The anatomy of a DQG certificate for carbon monosulfide (CS), (8e, 7o)

The bond length is set to 1.54 Å. H is the Coulomb Hamiltonian of 8 electrons in the 7 natural orbitals of a ¹A₁ CASSCF/cc-pVDZ solution, with 7 inner orbitals (5 a₁, 1 b₁, 1 b₂) kept full. This finite model is defined by its integrals in double precision, and its lower bounds say nothing about the continuum.

Orbitals (C2v labels; main atomic weights):
1 (a₁): σ; C 2s 62%, S 3p 36%
2 (a₁): σ; C 2p 61%, S 3p 22%
3 (b₁), 4 (b₂): π; S 3p 70%, C 2p 29%
5 (b₁), 6 (b₂): π*; C 2p 69%, S 3p 30%
7 (a₁): σ*; S 3p 36%, C 2p 31%

The determinant Φ with occupations |2222000⟩ lies at −435.3256 hartree. E is H's lowest singlet eigenvalue, in millihartree (mEh) from there, and −E will be called the correlation energy. Which spin and symmetry blocks of the D, Q and G conditions carry the lower bound, and which squares hold its slack?

Energy bounds are rounded outwards (lower ones down, upper ones up). The gaps and percentages that follow come from the printed numbers, except the channels' shares in Φ and Ψ, which are rounded to add up to 100%.

⟨H⟩ is linear in the one- and two-electron density matrices (the moments), so its minimum under conditions that every state obeys is a lower bound, here certified in interval arithmetic. The minimizing moments are called the optimum. With annihilators a, occupations n = a†a and their total N, ⟨B†B⟩ ≥ 0 for any linear combination B of monomials aa (D), a†a† (Q) or a†a (G). For aaa (T1) or a†aa (T2), the three-electron terms cancel in ⟨B†B + BB†⟩ ≥ 0. T2′ is ⟨B†B + CC†⟩ ≥ 0, where C is of type a†aa and B adds single annihilators to it. The moments are spin-invariant, and obey the sum rules ⟨X(N − 8)⟩ = ⟨XS_z⟩ = 0 for X = 1 or a†a. So the 8 electrons form 10 singlet and 18 triplet pairs, and the 6 holes 6 and 9. The singlet operators are P(p,q) = (a_p↑a_q↓ + a_q↑a_p↓)/√2, P(p,p) = a_p↑a_p↓ and C(p,q) = (a†_p↑a_q↑ + a†_p↓a_q↓)/√2, and the triplets are represented by R(p,q) = a_p↑a_q↑ and M(p,q) = a†_p↑a_q↓. Each condition thus splits into a singlet and a triplet channel, which are matrices with a row for each operator.

Full CI (142 ¹A₁ functions) gives a state Ψ with the leading weights |2222000⟩ 0.919, |2211110⟩ 0.018, |2202200⟩ 0.012, |2220020⟩ 0.012, |2112101⟩ 0.0063, |2121011⟩ 0.0063 and occupations 1.976, 1.971, 1.942, 1.942, 0.070, 0.070, 0.028. Ψ proves E ≤ −105.100 and is numerically exact, so a lower bound's gap to that is its own slack. DQG gives E ≥ −113.45 in 0.2 s, a gap of 8.35 mEh, or 7.9% of the correlation energy.

The multipliers found write H − L = Σ w B†B, with L the bound and w ≥ 0 in mEh, up to the sum rules and the spin average. So in Φ the squares add up to −L = 113.45 mEh. These are the largest, with the leading terms of each normalized B (all such details are uncertified).
block | terms of B that annihilate Φ | its other terms | w | ⟨B†B⟩ in Φ | product
G singlet A₁ | 0.59 C(2,7) + 0.43 C(1,7) − 0.39 C(3,5) + … | −0.17 C(5,3) + 0.17 C(6,4) + 0.10 C(7,2) − 0.08 C(3,3) − 0.08 C(4,4) + … | 1053 | 0.072 | 75.8
Q singlet A₁ | 0.80 P†(1,1) − 0.49 P†(1,2) + 0.26 P†(2,2) + … | 0.10 P†(5,5) + 0.10 P†(6,6) + 0.03 P†(7,7) | 761 | 0.019 | 14.5
D singlet A₁ | 0.88 P(7,7) + 0.31 P(5,5) + 0.31 P(6,6) + … | 0.08 P(1,1) + 0.07 P(2,2) + 0.07 P(3,3) + 0.07 P(4,4) + … | 219 | 0.020 | 4.38
Q singlet A₁ | 0.56 P†(1,2) + 0.49 P†(3,3) + 0.49 P†(4,4) + … | 0.08 P†(7,7) + 0.06 P†(5,5) + 0.06 P†(6,6) | 227 | 0.014 | 3.18
That is 86% of the sum.

In Ψ they add up to the gap, and the bound would be exact if every B annihilated Ψ. These are the largest there.
block | terms of B that annihilate Φ | its other terms | w | ⟨B†B⟩ in Ψ | product
G singlet A₁ | 0.59 C(2,7) + 0.43 C(1,7) − 0.39 C(3,5) + … | −0.17 C(5,3) + 0.17 C(6,4) + 0.10 C(7,2) − 0.08 C(3,3) − 0.08 C(4,4) + … | 1053 | 0.0013 | 1.37
G singlet A₁ | 0.50 C(7,7) + 0.48 C(1,2) + 0.42 C(1,7) + … | 0.16 C(2,2) − 0.08 C(3,3) − 0.08 C(4,4) − 0.04 C(5,3) + 0.04 C(6,4) + … | 181 | 0.0042 | 0.760
G triplet A₁ | 0.70 M(1,1) − 0.47 M(1,2) − 0.30 M(2,1) + … | −0.03 M(5,3) + 0.03 M(6,4) + 0.01 M(7,2) + … | 716 | 0.00097 | 0.695
G singlet A₁ | 0.56 C(1,7) + 0.49 C(3,5) − 0.49 C(4,6) + … | −0.09 C(2,2) + 0.08 C(3,3) + 0.08 C(4,4) − 0.07 C(1,1) + 0.06 C(5,3) + … | 308 | 0.0019 | 0.585
That is 41% of the sum.

Each channel's share of those two sums, over all its squares before rounding, and the bound without it:
channel | rows | in Φ | in Ψ | E ≥ without it | factor on the gap
D singlet | 28 | 4% | 4% | −116.64 | ×1.38
D triplet | 21 | < 1% | < 1% | −113.45 | ×1.00
Q singlet | 28 | 20% | 16% | −131.4 | ×3.15
Q triplet | 21 | < 1% | 10% | −116.25 | ×1.34
G singlet | 49 | 71% | 53% | −600 | ×59.3
G triplet | 49 | 5% | 17% | −123.54 | ×2.21

Without the G singlet, the optimum violates G, for example on orbitals 2 [σ], 3, 4 [π], 5, 6 [π*] and 7 [σ*]. Take B₁ = a†₅↓a₃↓, B₂ = a†₆↓a₄↓ and B₃ = a†₂↑a₇↑.
rounded mean of | Ψ | optimum
B₁†B₁ = n₃↓(1−n₅↓) = n₃↓ − n₃↓n₅↓ | 0.964 | 0.832
B₂†B₂ = n₄↓(1−n₆↓) = n₄↓ − n₄↓n₆↓ | 0.964 | 0.832
B₃†B₃ = (1−n₂↑)n₇↑ = n₇↑ − n₂↑n₇↑ | 0.010 | 0.141
B₁†B₂ = a†₃↓a₅↓a†₆↓a₄↓ = −a†₃↓a†₆↓a₅↓a₄↓ | −0.022 | −0.022
B₁†B₃ = a†₃↓a₅↓a†₂↑a₇↑ = −a†₂↑a†₃↓a₇↑a₅↓ | 0.045 | 0.340
B₂†B₃ = a†₄↓a₆↓a†₂↑a₇↑ = −a†₂↑a†₄↓a₇↑a₆↓ | −0.045 | −0.340
For B = B₁ − B₂ − 2B₃, the last column gives ⟨B†B⟩ = 0.832 + 0.832 + 4×0.141 + 2×0.022 − 4×0.340 − 4×0.340 = −0.448, against 1.652 in Ψ.

Without the Q singlet, the optimum violates Q, for example on orbitals 1 [σ], 3 [π] and 5 [π*]. Take B₁ = a†₅↑a†₅↓, B₂ = a†₃↑a†₃↓ and B₃ = a†₁↑a†₁↓.
rounded mean of | Ψ | optimum
B₁†B₁ = (1−n₅↑)(1−n₅↓) = 1 − n₅↑ − n₅↓ + n₅↑n₅↓ | 0.951 | 0.940
B₂†B₂ = (1−n₃↑)(1−n₃↓) = 1 − n₃↑ − n₃↓ + n₃↑n₃↓ | 0.015 | 0.014
B₃†B₃ = (1−n₁↑)(1−n₁↓) = 1 − n₁↑ − n₁↓ + n₁↑n₁↓ | 0.008 | 0.012
B₁†B₂ = a₅↓a₅↑a†₃↑a†₃↓ = a†₃↑a†₃↓a₅↓a₅↑ | −0.112 | −0.144
B₁†B₃ = a₅↓a₅↑a†₁↑a†₁↓ = a†₁↑a†₁↓a₅↓a₅↑ | −0.055 | −0.113
B₂†B₃ = a₃↓a₃↑a†₁↑a†₁↓ = a†₁↑a†₁↓a₃↓a₃↑ | 0.007 | −0.011
For B = B₁ + 3B₂ + 3B₃, the last column gives ⟨B†B⟩ = 0.940 + 9×0.014 + 9×0.012 − 6×0.144 − 6×0.113 − 18×0.011 = −0.566, against 0.282 in Ψ.

Without the G triplet, the optimum violates G, for example on orbital 1 [σ]. For B = a†₁↑a₁↓, B†B = (1−n₁↑)n₁↓ = n₁↓ − n₁↑n₁↓ has the mean 0.005 in Ψ, but −0.007 in that optimum.

Without the D singlet, the optimum violates D, for example on orbitals 3 [π], 5 [π*] and 7 [σ*]. Take B₁ = a₃↓a₃↑, B₂ = a₅↓a₅↑ and B₃ = a₇↓a₇↑.
rounded mean of | Ψ | optimum
B₁†B₁ = n₃↑n₃↓ | 0.9569 | 0.9553
B₂†B₂ = n₅↑n₅↓ | 0.0209 | 0.0264
B₃†B₃ = n₇↑n₇↓ | 0.0050 | 0.0051
B₁†B₂ = a†₃↑a†₃↓a₅↓a₅↑ | −0.1116 | −0.1370
B₁†B₃ = a†₃↑a†₃↓a₇↓a₇↑ | −0.0162 | −0.0501
B₂†B₃ = a†₅↑a†₅↓a₇↓a₇↑ | 0.0040 | −0.0017
For B = B₁ + 4B₂ + 5B₃, the last column gives ⟨B†B⟩ = 0.9553 + 16×0.0264 + 25×0.0051 − 8×0.1370 − 10×0.0501 − 40×0.0017 = −0.1598, against 0.5215 in Ψ.

Without the Q triplet, the optimum violates Q, for example on orbitals 3, 4 [π] and 5, 6 [π*]. Take B₁ = a†₅↑a†₆↑ and B₂ = a†₃↑a†₄↑.
rounded mean of | Ψ | optimum
B₁†B₁ = (1−n₅↑)(1−n₆↑) = 1 − n₅↑ − n₆↑ + n₅↑n₆↑ | 0.9347 | 0.9338
B₂†B₂ = (1−n₃↑)(1−n₄↑) = 1 − n₃↑ − n₄↑ + n₃↑n₄↑ | 0.0044 | 0.0000
B₁†B₂ = a₆↑a₅↑a†₃↑a†₄↑ = a†₃↑a†₄↑a₆↑a₅↑ | 0.0528 | 0.0526
In the last column B₂ has a mean square of about zero, which by Cauchy–Schwarz leaves no room for such a cross term. For B = B₁ − 11B₂, ⟨B†B⟩ = 0.9338 + 121×0.0000 − 22×0.0526 = −0.2234, against 0.3055 in Ψ.

Dropping a single symmetry block of G gives these lower bounds, and factors on the gap.
symmetry | rows | singlet | triplet
A₁ | 17 | −600 (×59.3) | −123.33 (×2.18)
A₂ | 8 | −114.89 (×1.17) | −113.45 (×1.00)
B₁ | 12 | −116.58 (×1.37) | −113.50 (×1.01)
B₂ | 12 | −116.58 (×1.37) | −113.50 (×1.01)

Adding three-index channels to DQG, one at a time:
added | rows | E ≥ | gap closed | seconds
T1 doublet | 112 | −109.83 | 43% | 0.3
T1 quartet | 35 | −112.45 | 12% | 0.2
T2′ doublet | 350 | −105.707 | 93% | 0.9
T2′ quartet | 147 | −108.93 | 54% | 0.3
all four | 644 | −105.707 | 93% | 1.4